# Aronszajn's intermediate Hamiltonians, which keep a few squares of a positive perturbation: 4 electrons in 4 orbitals of diaminocarbene with its N1–C and C–N3 bonds stretched to 1.80 Å

Diaminocarbene (CH₄N₂, SMILES N[C]N, with its heavy atoms numbered from the left), with its N1–C and C–N3 bonds stretched from 1.33 to 1.80 Å. Bond lengths in Å: N3–H7 1.00. We keep 4 electrons in 4 localized RHF/cc-pVDZ orbitals, and freeze the other 20. Filled in the mean field: 1 = σ(N3–H7), 2 = p(N3). Empty: 3 = p(C), 4 = σ*(N3–H7). The exchange integrals (pq|pq) listed below are rounded up, to keep the repulsion positive.

H = Σ h_pq E_pq + ½ Σ (pq|rs) (E_pq E_rs − δ_qr E_ps), where E_pq = a†_p↑ a_q↑ + a†_p↓ a_q↓. It is defined by these rounded integrals, in units of 10 millihartree, with h_pq = h_qp and (pq|rs) = (qp|rs) = (rs|pq). Any others are zero.
h11 = −264, h22 = −201, h33 = −97, h44 = −154, h14 = −28, h23 = 26
(11|11) = 78, (11|22) = 54, (11|33) = 26, (11|44) = 68, (22|22) = 59, (22|33) = 31, (22|44) = 49, (33|33) = 54, (33|44) = 24, (44|44) = 66
(12|12) = 6, (13|13) = 1, (14|14) = 17, (23|23) = 5, (24|24) = 3, (34|34) = 1
(11|14) = 6, (11|23) = −9, (22|14) = 12, (22|23) = −9, (33|14) = 4, (33|23) = 6, (44|14) = 1, (44|23) = −8
(12|13) = −2, (12|24) = 3, (12|34) = −1, (13|24) = −1, (14|23) = −3, (24|34) = −1

Proved bounds are rounded outwards, and the gaps between them come from the printed numbers. Means, estimates and other approximate numbers below are rounded one at a time, so a list of them can miss its exact total in the last digit, and one that shows as zero may just be small.

Let E be the lowest energy of 4 electrons in a singlet. The plan is to write H = B + V, where B's spectrum is known and V is positive, and then to keep just enough of V. We use the whole space to decide what to keep. But the proof needs V's action on only a few states, so it also works when there are infinitely many, provided that B has only finitely many levels, and no continuum, below E. Write n1 = E_11, T12 = E_12 + E_21 and so on.

## A trial state

H is small enough to diagonalize numerically, so we use the ground state and its energy to choose a short trial state, allowing up to nine configurations and 30 determinants in all. For an upper bound, mix these configurations, where |2200⟩ means a†_1↑ a†_1↓ a†_2↑ a†_2↓ acting on the vacuum, and so on:
φ1 = |2200⟩
φ2 = |0202⟩
φ3 = |2020⟩
φ4 = |↑↑↓↓⟩ − 2|↑↓↑↓⟩ + |↑↓↓↑⟩ + |↓↑↑↓⟩ − 2|↓↑↓↑⟩ + |↓↓↑↑⟩
φ5 = |2002⟩
The determinant |2200⟩ has the energy −2·264 − 2·201 + 78 + 59 + 4·54 − 2·6 = −589. By the Slater–Condon rules, the lower triangle of ⟨φi|H + 589|φj⟩ is
φ1: 0
φ2: 17, 194
φ3: 5, 0, 101
φ4: −18, −12, −12, 1626
φ5: 3, 6, 1, 6, 135
Take ψ = 100 φ1 − 9 φ2 − 5 φ3 + φ4 − 2 φ5. Then ⟨ψ|H + 589|ψ⟩ = −19447 and ⟨ψ|ψ⟩ = 10122, so E ≤ −589 − 19447/10122 ≤ −590.92.

## Choosing the solvable part

Taking V to be the whole repulsion would leave a lowest energy of about −956, which is far too low. So put only the repulsion of the density's fluctuation into V. That is ½ Σ (pq|rs) δE_pq δE_rs, with each δE measured from its mean in φ1, and an exact Cholesky factorization shows that it is a sum of squares. What it leaves of H is
−490 − 51 n1 − 11.5 n2 − 13.5 n3 + 36.5 n4 + 3 T14 − 7 T23
Squaring a_p ± a_q and its adjoint bounds each ±T_pq by n_p + n_q, by 4 − n_p − n_q, and so by 2. Use the first if φ1 has fewer than two electrons in p and q, the second if it has more, and otherwise 2. Putting those squares into V too leaves
B = −510 − 51 n1 − 11.5 n2 − 13.5 n3 + 36.5 n4

From here on, measure energies from −589, so that the upper bound from ψ is −1.92. With the occupations written in a row, the lowest of B's 20 singlet levels are
−50 for 2020, −48 for 2110, −46 for 2200, −10.5 for 1120, −8.5 for 1210, 0 for 2011, 2 for 2101, 29 for 0220
Each square that we keep will have rank one, so adding it to B can lift only one level past a given energy. So a tight bound needs a square for each level of B below E. If no level lies between E and the energy of ψ, that is five squares.

## Keeping one square

Since V = H − B is positive, the Cauchy–Schwarz inequality gives V ≥ V|ψ⟩⟨ψ|V/⟨ψ|V|ψ⟩. More generally, for several states u,
V ≥ Σ V|u_j⟩ (S⁻¹)_jk ⟨u_k|V, with S_jk = ⟨u_j|V|u_k⟩,
because the difference is (1 − R)† V (1 − R), for R = Σ |u_j⟩ (S⁻¹)_jk ⟨u_k|V. Call B plus the right-hand side H′. It acts on each u just as H does, so it is best to start with a good trial state.
For the normalized ψ, V has a mean of about 42.5, and Vψ has a length of about 45.2, with 93% of its weight on 2200 and 5.8% on 0202, leaving out any smaller parts.

The lowest levels of H′ are now about −49.99, −48.00 and −10.50. In its lowest state, the part of V that has been left out has a mean of about 151.22.

## The second square

Let w be the lowest state of H′, normalized, and V′ the part of V that is left out. Adding a state χ to the u raises the energy of w by ⟨χ|V′|w⟩²/⟨χ|V′|χ⟩, but the lowest level can't rise past the present second one. For each new square, we evaluate that formula for every configuration of up to six determinants that the u don't already span. The leading candidates are those in the top three, either by that formula or by their weight in w. Here are the leading candidates out of 20 configurations, with computed values.

|2200⟩: weight 0.003 in w, raises its energy by 55.85, new lowest level −48.07
|2↑↓0⟩ − |2↓↑0⟩: weight 0.000 in w, raises its energy by 6.58, new lowest level −49.84
|2020⟩: weight 0.997 in w, raises its energy by 151.21, new lowest level −48.04
|0202⟩: weight 0.000 in w, raises its energy by 0.02, new lowest level −49.97

Take χ1 = |2020⟩. For the normalized χ1, V has a mean of about 151.0, and Vχ1 has a length of about 155.2, with 95% of its weight on 2020, 2.1% on 2110 and 1.6% on 1021, leaving out any smaller parts.

The lowest levels of H′ are now about −48.04, −10.50 and −8.50. In its lowest state, the part of V that has been left out has a mean of about 72.92.

## The third square

|2200⟩: weight 0.000 in w, raises its energy by 0.15, new lowest level −47.95
|2↑↓0⟩ − |2↓↑0⟩: weight 0.977 in w, raises its energy by 72.92, new lowest level −10.50
|↑↓↑↓⟩ − |↑↓↓↑⟩ − |↓↑↑↓⟩ + |↓↑↓↑⟩: weight 0.000 in w, raises its energy by 0.85, new lowest level −47.61
|↑02↓⟩ − |↓02↑⟩: weight 0.000 in w, raises its energy by 0.03, new lowest level −48.04
|0↑↓2⟩ − |0↓↑2⟩: weight 0.000 in w, raises its energy by 2.83, new lowest level −46.34

Take χ2 = |2↑↓0⟩ − |2↓↑0⟩. For the normalized χ2, V has a mean of about 78.0, and Vχ2 has a length of about 84.1, with 86% of its weight on 2110, 7.2% on 2020, 4.1% on 0112 and 1.8% on 1111, leaving out any smaller parts.

The lowest levels of H′ are now about −10.50, −8.50 and −2.04. In its lowest state, the part of V that has been left out has a mean of about 162.50.

## The fourth square

|2200⟩: weight 0.000 in w, raises its energy by 0.00, new lowest level −10.50
|2↑0↓⟩ − |2↓0↑⟩: weight 0.000 in w, raises its energy by 0.00, new lowest level −10.50
|↑2↓0⟩ − |↓2↑0⟩: weight 0.000 in w, raises its energy by 4.08, new lowest level −10.40
|↑↓20⟩ − |↓↑20⟩: weight 1.000 in w, raises its energy by 162.50, new lowest level −8.52
|0↑2↓⟩ − |0↓2↑⟩: weight 0.000 in w, raises its energy by 0.14, new lowest level −10.45

Take χ3 = |↑↓20⟩ − |↓↑20⟩. For the normalized χ3, V has a mean of about 162.5, and Vχ3 has a length of about 163.6, with 99% of its weight on 1120, leaving out any smaller parts.

The lowest levels of H′ are now about −8.52, −2.04 and 0.00. In its lowest state, the part of V that has been left out has a mean of about 76.54.

## The fifth square

|20↑↓⟩ − |20↓↑⟩: weight 0.000 in w, raises its energy by 0.11, new lowest level −8.51
|↑2↓0⟩ − |↓2↑0⟩: weight 0.988 in w, raises its energy by 76.54, new lowest level −2.04
|↑0↓2⟩ − |↓0↑2⟩: weight 0.000 in w, raises its energy by 0.10, new lowest level −8.48
|0↑2↓⟩ − |0↓2↑⟩: weight 0.000 in w, raises its energy by 0.00, new lowest level −8.52

Take χ4 = |↑2↓0⟩ − |↓2↑0⟩. For the normalized χ4, V has a mean of about 79.5, and Vχ4 has a length of about 81.7, with 95% of its weight on 1210 and 4.9% on 1120, leaving out any smaller parts.

The lowest levels of H′ are now about −2.04, −0.02 and 2.00. In its lowest state, the part of V that has been left out has a mean of about 0.46.
The lowest level is now within about 12% of the upper bound, which is our rule for stopping.

## Proving the bound

Completing squares in two different orders shows that the number of levels of H′ below L is the number of levels of B below L, less the number of negative eigenvalues of the Weinstein–Aronszajn matrix
W_jk = S_jk + ⟨u_j|V (B − L)⁻¹ V|u_k⟩.
Take L = −2.04, which has five levels of B below it. With the states as written, and not normalized, the lower triangle of W is about
ψ: −33.7
χ1: 3.93, −322
χ2: 11.0, −117, −117
χ3: 0, 0, 0, −6016
χ4: 0, 0, 0, 1101, −1865
Gaussian elimination in exact arithmetic, on the unrounded matrix, gives pivots of about −34, −322, −71, −6016 and −1663, of which five are negative. So H′ has no level below L, and E ≥ −589 − 2.04 = −591.04.

## Result

So −591.04 ≤ E ≤ −590.92 is proved for this Hamiltonian. The window is 0.12 wide (about 1.2 millihartree), against the 1.92 by which the upper bound lies below the mean-field determinant. Diagonalizing in floating point gives E ≈ −590.95, which isn't part of the proof.

# The same method for 4 electrons in 4 orbitals of diaminocarbene with its N1–C and C–N3 bonds stretched to 2.15 Å

Diaminocarbene (CH₄N₂, SMILES N[C]N, with its heavy atoms numbered from the left), with its N1–C and C–N3 bonds stretched from 1.33 to 2.15 Å. Bond lengths in Å: N3–H7 1.00. We keep 4 electrons in 4 localized RHF/cc-pVDZ orbitals, and freeze the other 20. Filled in the mean field: 1 = σ(N3–H7), 2 = p(N3). Empty: 3 = p(C), 4 = σ*(N3–H7). The exchange integrals (pq|pq) listed below are rounded up, to keep the repulsion positive.

H = Σ h_pq E_pq + ½ Σ (pq|rs) (E_pq E_rs − δ_qr E_ps), where E_pq = a†_p↑ a_q↑ + a†_p↓ a_q↓. It is defined by these rounded integrals, in units of 10 millihartree, with h_pq = h_qp and (pq|rs) = (qp|rs) = (rs|pq). Any others are zero.
h11 = −265, h22 = −202, h33 = −88, h44 = −154, h14 = −29, h23 = 21
(11|11) = 77, (11|22) = 55, (11|33) = 22, (11|44) = 68, (22|22) = 61, (22|33) = 25, (22|44) = 50, (33|33) = 57, (33|44) = 21, (44|44) = 66
(12|12) = 6, (13|13) = 1, (14|14) = 17, (23|23) = 3, (24|24) = 3, (34|34) = 1
(11|14) = 6, (11|23) = −7, (22|14) = 13, (22|23) = −8, (33|14) = 3, (33|23) = 5, (44|14) = 2, (44|23) = −6
(12|13) = −1, (12|24) = 3, (12|34) = −1, (13|24) = −1, (14|23) = −2, (24|34) = −1

Let E be the lowest energy of 4 electrons in a singlet.

## A trial state

H is small enough to diagonalize numerically, so we use the ground state and its energy to choose a short trial state, allowing up to nine configurations and 30 determinants in all. For an upper bound, mix these configurations, where |2↑↓0⟩ means a†_1↑ a†_1↓ a†_2↑ a†_3↓ acting on the vacuum, and so on:
φ1 = |2200⟩
φ2 = |0202⟩
φ3 = |2020⟩
φ4 = |↑↑↓↓⟩ − 2|↑↓↑↓⟩ + |↑↓↓↑⟩ + |↓↑↑↓⟩ − 2|↓↑↓↑⟩ + |↓↓↑↑⟩
φ5 = |2002⟩
φ6 = |2↑↓0⟩ − |2↓↑0⟩
The determinant |2200⟩ has the energy −2·265 − 2·202 + 77 + 61 + 4·55 − 2·6 = −588. By the Slater–Condon rules, the lower triangle of ⟨φi|H + 588|φj⟩ is
φ1: 0
φ2: 17, 197
φ3: 3, 0, 102
φ4: −12, −6, −6, 1554
φ5: 3, 6, 1, 6, 131
φ6: 0, 0, 26, −60, −2, 40
Take ψ = 200 φ1 − 17 φ2 − 7 φ3 + 2 φ4 − 4 φ5 + 7 φ6. Then ⟨ψ|H + 588|ψ⟩ = −68961 and ⟨ψ|ψ⟩ = 40500, so E ≤ −588 − 68961/40500 ≤ −589.70.

## Choosing the solvable part

Taking V to be the whole repulsion would leave a lowest energy of about −956, which is far too low. So put only the repulsion of the density's fluctuation into V. That is ½ Σ (pq|rs) δE_pq δE_rs, with each δE measured from its mean in φ1, and an exact Cholesky factorization shows that it is a sum of squares. What it leaves of H is
−496 − 51.5 n1 − 6.5 n2 − 25 n3 + 38.5 n4 + 3.5 T14 − 6.5 T23
Squaring a_p ± a_q and its adjoint bounds each ±T_pq by n_p + n_q, by 4 − n_p − n_q, and so by 2. Use the first if φ1 has fewer than two electrons in p and q, the second if it has more, and otherwise 2. Putting those squares into V too leaves
B = −516 − 51.5 n1 − 6.5 n2 − 25 n3 + 38.5 n4

From here on, measure energies from −588, so that the upper bound from ψ is −1.70. With the occupations written in a row, the lowest of B's 20 singlet levels are
−81 for 2020, −62.5 for 2110, −44 for 2200, −36 for 1120, −17.5 for 2011, −17.5 for 1210, 1 for 2101, 9 for 1021, 9 for 0220
Each square that we keep will have rank one, so adding it to B can lift only one level past a given energy. So a tight bound needs a square for each level of B below E. If no level lies between E and the energy of ψ, that is six squares.

## Keeping one square

For the normalized ψ, V has a mean of about 41.0, and Vψ has a length of about 43.8, with 92% of its weight on 2200 and 7.0% on 0202, leaving out any smaller parts.

The lowest levels of H′ are now about −80.93, −62.43 and −36.00. In its lowest state, the part of V that has been left out has a mean of about 183.16.

## The second square

Here are the leading candidates out of 20 configurations, with computed values.

|2200⟩: weight 0.001 in w, raises its energy by 33.89, new lowest level −69.23
|2↑↓0⟩ − |2↓↑0⟩: weight 0.000 in w, raises its energy by 4.32, new lowest level −80.17
|2020⟩: weight 0.999 in w, raises its energy by 183.16, new lowest level −62.63

Take χ1 = |2020⟩. For the normalized χ1, V has a mean of about 183.0, and Vχ1 has a length of about 186.4, with 96% of its weight on 2020 and 1.7% on 1021, leaving out any smaller parts.

The lowest levels of H′ are now about −62.63, −36.00 and −17.50. In its lowest state, the part of V that has been left out has a mean of about 79.58.

## The third square

|2200⟩: weight 0.003 in w, raises its energy by 17.75, new lowest level −50.17
|2↑↓0⟩ − |2↓↑0⟩: weight 0.985 in w, raises its energy by 79.58, new lowest level −36.00
|↑02↓⟩ − |↓02↑⟩: weight 0.000 in w, raises its energy by 0.01, new lowest level −62.62
|0↑↓2⟩ − |0↓↑2⟩: weight 0.000 in w, raises its energy by 2.74, new lowest level −60.97

Take χ2 = |2↑↓0⟩ − |2↓↑0⟩. For the normalized χ2, V has a mean of about 82.5, and Vχ2 has a length of about 87.3, with 89% of its weight on 2110, 4.4% on 2020, 3.8% on 0112 and 2.1% on 1111, leaving out any smaller parts.

The lowest levels of H′ are now about −36.00, −17.50 and −17.50. In its lowest state, the part of V that has been left out has a mean of about 189.00.

## The fourth square

|2200⟩: weight 0.000 in w, raises its energy by 0.00, new lowest level −36.00
|2↑0↓⟩ − |2↓0↑⟩: weight 0.000 in w, raises its energy by 0.00, new lowest level −36.00
|↑2↓0⟩ − |↓2↑0⟩: weight 0.000 in w, raises its energy by 2.02, new lowest level −35.64
|↑↓20⟩ − |↓↑20⟩: weight 1.000 in w, raises its energy by 189.00, new lowest level −17.60
|0↑2↓⟩ − |0↓2↑⟩: weight 0.000 in w, raises its energy by 0.25, new lowest level −35.92

Take χ3 = |↑↓20⟩ − |↓↑20⟩. For the normalized χ3, V has a mean of about 189.0, and Vχ3 has a length of about 189.6, with 99% of its weight on 1120, leaving out any smaller parts.

The lowest levels of H′ are now about −17.60, −17.50 and −2.00. In its lowest state, the part of V that has been left out has a mean of about 81.73.

## The fifth square

|20↑↓⟩ − |20↓↑⟩: weight 0.006 in w, raises its energy by 0.18, new lowest level −17.60
|↑2↓0⟩ − |↓2↑0⟩: weight 0.988 in w, raises its energy by 81.18, new lowest level −17.50
|↑0↓2⟩ − |↓0↑2⟩: weight 0.000 in w, raises its energy by 0.19, new lowest level −17.59
|0↑2↓⟩ − |0↓2↑⟩: weight 0.000 in w, raises its energy by 0.00, new lowest level −17.60

Take χ4 = |↑2↓0⟩ − |↓2↑0⟩. For the normalized χ4, V has a mean of about 83.5, and Vχ4 has a length of about 84.7, with 97% of its weight on 1210 and 2.4% on 1120, leaving out any smaller parts.

The lowest levels of H′ are now about −17.50, −2.00 and 1.00. In its lowest state, the part of V that has been left out has a mean of about 94.24.

## The sixth square

|2200⟩: weight 0.000 in w, raises its energy by 0.00, new lowest level −17.50
|20↑↓⟩ − |20↓↑⟩: weight 0.999 in w, raises its energy by 94.24, new lowest level −2.00
|↑0↓2⟩ − |↓0↑2⟩: weight 0.000 in w, raises its energy by 3.17, new lowest level −16.04
|02↑↓⟩ − |02↓↑⟩: weight 0.000 in w, raises its energy by 0.36, new lowest level −17.33
|0↑2↓⟩ − |0↓2↑⟩: weight 0.000 in w, raises its energy by 0.00, new lowest level −17.50

Take χ5 = |20↑↓⟩ − |20↓↑⟩. For the normalized χ5, V has a mean of about 94.5, and Vχ5 has a length of about 96.4, with 96% of its weight on 2011 and 3.5% on 1012, leaving out any smaller parts.

The lowest levels of H′ are now about −2.00, 0.99 and 5.35. In its lowest state, the part of V that has been left out has a mean of about 6.01.

## The seventh square

|2200⟩: weight 0.959 in w, raises its energy by 0.08, new lowest level −1.97
2|↑↑↓↓⟩ − |↑↓↑↓⟩ − |↑↓↓↑⟩ − |↓↑↑↓⟩ − |↓↑↓↑⟩ + 2|↓↓↑↑⟩: weight 0.000 in w, raises its energy by 0.33, new lowest level −1.94
|↑02↓⟩ − |↓02↑⟩: weight 0.022 in w, raises its energy by 4.98, new lowest level −1.80
|0220⟩: weight 0.004 in w, raises its energy by 1.00, new lowest level −1.95
|0202⟩: weight 0.007 in w, raises its energy by 0.00, new lowest level −2.00

Take χ6 = |↑02↓⟩ − |↓02↑⟩. For the normalized χ6, V has a mean of about 210.0, and Vχ6 has a length of about 214.5, with 96% of its weight on 1021 and 1.9% on 0022, leaving out any smaller parts.

The lowest levels of H′ are now about −1.80, 0.99 and 7.18. In its lowest state, the part of V that has been left out has a mean of about 1.24.
The lowest level is now within about 12% of the upper bound, which is our rule for stopping.

## Proving the bound

Take L = −1.81, which has six levels of B below it. With the states as written, and not normalized, the lower triangle of W is about
ψ: 6006
χ1: −628, −186
χ2: −191, −57.5, −49.7
χ3: 0, 0, 0, −1731
χ4: 0, 0, 0, 256, −732
χ5: 0, 0, 0, 16.4, 61.6, −940
χ6: 7435, −621, −120, 0, 0, 0, 8612
Gaussian elimination in exact arithmetic, on the unrounded matrix, gives pivots of about 6006, −251, −32, −1731, −694, −934 and −345, of which six are negative. So H′ has no level below L, and E ≥ −588 − 1.81 = −589.81.

## Result

So −589.81 ≤ E ≤ −589.70 is proved for this Hamiltonian. The window is 0.11 wide (about 1.1 millihartree), against the 1.7 by which the upper bound lies below the mean-field determinant. Diagonalizing in floating point gives E ≈ −589.72, which isn't part of the proof.

# The same method for 4 electrons in 4 orbitals of diaminocarbene with its N1–C and C–N3 bonds stretched to 2.60 Å

Diaminocarbene (CH₄N₂, SMILES N[C]N, with its heavy atoms numbered from the left), with its N1–C and C–N3 bonds stretched from 1.33 to 2.60 Å. Bond lengths in Å: N3–H7 1.00. We keep 4 electrons in 4 localized RHF/cc-pVDZ orbitals, and freeze the other 20. Filled in the mean field: 1 = σ(N3–H7), 2 = p(N3). Empty: 3 = p(C), 4 = σ*(N3–H7). The exchange integrals (pq|pq) listed below are rounded up, to keep the repulsion positive.

H = Σ h_pq E_pq + ½ Σ (pq|rs) (E_pq E_rs − δ_qr E_ps), where E_pq = a†_p↑ a_q↑ + a†_p↓ a_q↓. It is defined by these rounded integrals, in units of 10 millihartree, with h_pq = h_qp and (pq|rs) = (qp|rs) = (rs|pq). Any others are zero.
h11 = −268, h22 = −208, h33 = −76, h44 = −155, h14 = −30, h23 = 11
(11|11) = 76, (11|22) = 57, (11|33) = 19, (11|44) = 67, (22|22) = 64, (22|33) = 20, (22|44) = 51, (33|33) = 60, (33|44) = 17, (44|44) = 66
(12|12) = 7, (13|13) = 1, (14|14) = 16, (23|23) = 1, (24|24) = 3
(11|14) = 8, (11|23) = −4, (22|14) = 13, (22|23) = −4, (33|14) = 2, (33|23) = 3, (44|14) = 2, (44|23) = −3
(12|13) = −1, (12|24) = 3, (14|23) = −1

Let E be the lowest energy of 4 electrons in a singlet.

## A trial state

H is small enough to diagonalize numerically, so we use the ground state and its energy to choose a short trial state, allowing up to nine configurations and 30 determinants in all. For an upper bound, mix these configurations, where |↑20↓⟩ means a†_1↑ a†_2↑ a†_2↓ a†_4↓ acting on the vacuum, and so on:
φ1 = |2200⟩
φ2 = |0202⟩
φ3 = |2002⟩
φ4 = |↑20↓⟩ − |↓20↑⟩
φ5 = |↑↑↓↓⟩ − |↑↓↑↓⟩ − |↓↑↓↑⟩ + |↓↓↑↑⟩
The determinant |2200⟩ has the energy −2·268 − 2·208 + 76 + 64 + 4·57 − 2·7 = −598. By the Slater–Condon rules, the lower triangle of ⟨φi|H + 598|φj⟩ is
φ1: 0
φ2: 16, 200
φ3: 3, 7, 130
φ4: 2, −10, −6, 224
φ5: −4, −4, 0, 2, 534
Take ψ = 100 φ1 − 8 φ2 − 2 φ3 − φ4 + φ5. Then ⟨ψ|H + 598|ψ⟩ = −13822 and ⟨ψ|ψ⟩ = 10074, so E ≤ −598 − 13822/10074 ≤ −599.37.

## Choosing the solvable part

Taking V to be the whole repulsion would leave a lowest energy of about −969, which is far too low. So put only the repulsion of the density's fluctuation into V. That is ½ Σ (pq|rs) δE_pq δE_rs, with each δE measured from its mean in φ1, and an exact Cholesky factorization shows that it is a sum of squares. What it leaves of H is
−508 − 52 n1 − 3.5 n2 − 29 n3 + 38.5 n4 + 5.5 T14 − 4 T23
Squaring a_p ± a_q and its adjoint bounds each ±T_pq by n_p + n_q, by 4 − n_p − n_q, and so by 2. Use the first if φ1 has fewer than two electrons in p and q, the second if it has more, and otherwise 2. Putting those squares into V too leaves
B = −527 − 52 n1 − 3.5 n2 − 29 n3 + 38.5 n4

From here on, measure energies from −598, so that the upper bound from ψ is −1.37. With the occupations written in a row, the lowest of B's 20 singlet levels are
−91 for 2020, −65.5 for 2110, −42.5 for 1120, −40 for 2200, −23.5 for 2011, −17 for 1210, −0.5 for 1021, 2 for 2101, 6 for 0220
Each square that we keep will have rank one, so adding it to B can lift only one level past a given energy. So a tight bound needs a square for each level of B below E. If no level lies between E and the energy of ψ, that is six squares.

## Keeping one square

For the normalized ψ, V has a mean of about 37.4, and Vψ has a length of about 40.1, with 92% of its weight on 2200 and 7.7% on 0202, leaving out any smaller parts.

The lowest levels of H′ are now about −90.99, −65.50 and −42.50. In its lowest state, the part of V that has been left out has a mean of about 210.95.

## The second square

Here are the leading candidates out of 20 configurations, with computed values.

|2200⟩: weight 0.000 in w, raises its energy by 0.00, new lowest level −90.99
|2↑↓0⟩ − |2↓↑0⟩: weight 0.000 in w, raises its energy by 1.16, new lowest level −90.72
|2020⟩: weight 1.000 in w, raises its energy by 210.95, new lowest level −65.56
|↑02↓⟩ − |↓02↑⟩: weight 0.000 in w, raises its energy by 2.73, new lowest level −90.24
|0202⟩: weight 0.000 in w, raises its energy by 0.00, new lowest level −90.98

Take χ1 = |2020⟩. For the normalized χ1, V has a mean of about 211.0, and Vχ1 has a length of about 213.5, with 98% of its weight on 2020, leaving out any smaller parts.

The lowest levels of H′ are now about −65.56, −42.50 and −23.50. In its lowest state, the part of V that has been left out has a mean of about 83.80.

## The third square

|2200⟩: weight 0.000 in w, raises its energy by 0.11, new lowest level −65.49
|2↑↓0⟩ − |2↓↑0⟩: weight 0.997 in w, raises its energy by 83.80, new lowest level −42.50
|↑↓↑↓⟩ − |↑↓↓↑⟩ − |↓↑↑↓⟩ + |↓↑↓↑⟩: weight 0.000 in w, raises its energy by 0.90, new lowest level −65.13
|↑02↓⟩ − |↓02↑⟩: weight 0.000 in w, raises its energy by 0.01, new lowest level −65.56
|0↑↓2⟩ − |0↓↑2⟩: weight 0.000 in w, raises its energy by 2.36, new lowest level −64.14

Take χ2 = |2↑↓0⟩ − |2↓↑0⟩. For the normalized χ2, V has a mean of about 84.5, and Vχ2 has a length of about 87.5, with 93% of its weight on 2110, 3.3% on 0112 and 2.1% on 1111, leaving out any smaller parts.

The lowest levels of H′ are now about −42.50, −23.50 and −17.00. In its lowest state, the part of V that has been left out has a mean of about 212.50.

## The fourth square

|2200⟩: weight 0.000 in w, raises its energy by 0.00, new lowest level −42.50
|2↑0↓⟩ − |2↓0↑⟩: weight 0.000 in w, raises its energy by 0.00, new lowest level −42.50
|↑2↓0⟩ − |↓2↑0⟩: weight 0.000 in w, raises its energy by 0.75, new lowest level −42.33
|↑↓20⟩ − |↓↑20⟩: weight 1.000 in w, raises its energy by 212.50, new lowest level −23.50
|0↑2↓⟩ − |0↓2↑⟩: weight 0.000 in w, raises its energy by 0.45, new lowest level −42.37

Take χ3 = |↑↓20⟩ − |↓↑20⟩. For the normalized χ3, V has a mean of about 212.5, and Vχ3 has a length of about 212.9, with 99.6% of its weight on 1120, leaving out any smaller parts.

The lowest levels of H′ are now about −23.50, −17.04 and −2.84. In its lowest state, the part of V that has been left out has a mean of about 102.50.

## The fifth square

|2200⟩: weight 0.000 in w, raises its energy by 0.00, new lowest level −23.50
|2↑0↓⟩ − |2↓0↑⟩: weight 0.000 in w, raises its energy by 0.02, new lowest level −23.49
|20↑↓⟩ − |20↓↑⟩: weight 1.000 in w, raises its energy by 102.50, new lowest level −17.05
|↑0↓2⟩ − |↓0↑2⟩: weight 0.000 in w, raises its energy by 2.82, new lowest level −22.28
|02↑↓⟩ − |02↓↑⟩: weight 0.000 in w, raises its energy by 0.51, new lowest level −23.25

Take χ4 = |20↑↓⟩ − |20↓↑⟩. For the normalized χ4, V has a mean of about 102.5, and Vχ4 has a length of about 104.4, with 96% of its weight on 2011 and 3.0% on 1012, leaving out any smaller parts.

The lowest levels of H′ are now about −17.05, −2.84 and −1.46. In its lowest state, the part of V that has been left out has a mean of about 84.37.

## The sixth square

|↑2↓0⟩ − |↓2↑0⟩: weight 0.997 in w, raises its energy by 84.37, new lowest level −2.84
|↑0↓2⟩ − |↓0↑2⟩: weight 0.000 in w, raises its energy by 0.11, new lowest level −17.00
|02↑↓⟩ − |02↓↑⟩: weight 0.000 in w, raises its energy by 0.24, new lowest level −16.93
|0↑2↓⟩ − |0↓2↑⟩: weight 0.000 in w, raises its energy by 0.00, new lowest level −17.05

Take χ5 = |↑2↓0⟩ − |↓2↑0⟩. For the normalized χ5, V has a mean of about 85.0, and Vχ5 has a length of about 85.6, with 99% of its weight on 1210, leaving out any smaller parts.

The lowest levels of H′ are now about −2.84, −1.46 and 2.00. In its lowest state, the part of V that has been left out has a mean of about 212.07.

## The seventh square

|2200⟩: weight 0.057 in w, raises its energy by 0.10, new lowest level −2.79
2|↑↑↓↓⟩ − |↑↓↑↓⟩ − |↑↓↓↑⟩ − |↓↑↑↓⟩ − |↓↑↓↑⟩ + 2|↓↓↑↑⟩: weight 0.000 in w, raises its energy by 0.98, new lowest level −2.66
|↑02↓⟩ − |↓02↑⟩: weight 0.900 in w, raises its energy by 211.64, new lowest level −1.53
|0220⟩: weight 0.002 in w, raises its energy by 0.08, new lowest level −2.84
|0022⟩: weight 0.000 in w, raises its energy by 4.88, new lowest level −1.75

Take χ6 = |↑02↓⟩ − |↓02↑⟩. For the normalized χ6, V has a mean of about 237.5, and Vχ6 has a length of about 241.6, with 97% of its weight on 1021 and 2.0% on 0022, leaving out any smaller parts.

The lowest levels of H′ are now about −1.53, 2.00 and 5.76. In its lowest state, the part of V that has been left out has a mean of about 3.68.
The lowest level is now within about 12% of the upper bound, which is our rule for stopping.

## Proving the bound

Take L = −1.54, which has six levels of B below it. With the states as written, and not normalized, the lower triangle of W is about
ψ: 240
χ1: −624, 344
χ2: −69.5, 34.9, −31.8
χ3: 0, 0, 0, −1784
χ4: 0, 0, 0, −3.32, −742
χ5: 0, 0, 0, 154, 55.7, −768
χ6: 6569, −8176, −915, 0, 0, 0, 108973
Gaussian elimination in exact arithmetic, on the unrounded matrix, gives pivots of about 240, −1281, −35, −1784, −742, −750 and −8787, of which six are negative. So H′ has no level below L, and E ≥ −598 − 1.54 = −599.54.

## Result

So −599.54 ≤ E ≤ −599.37 is proved for this Hamiltonian. The window is 0.17 wide (about 1.7 millihartree), against the 1.37 by which the upper bound lies below the mean-field determinant. Diagonalizing in floating point gives E ≈ −599.39, which isn't part of the proof.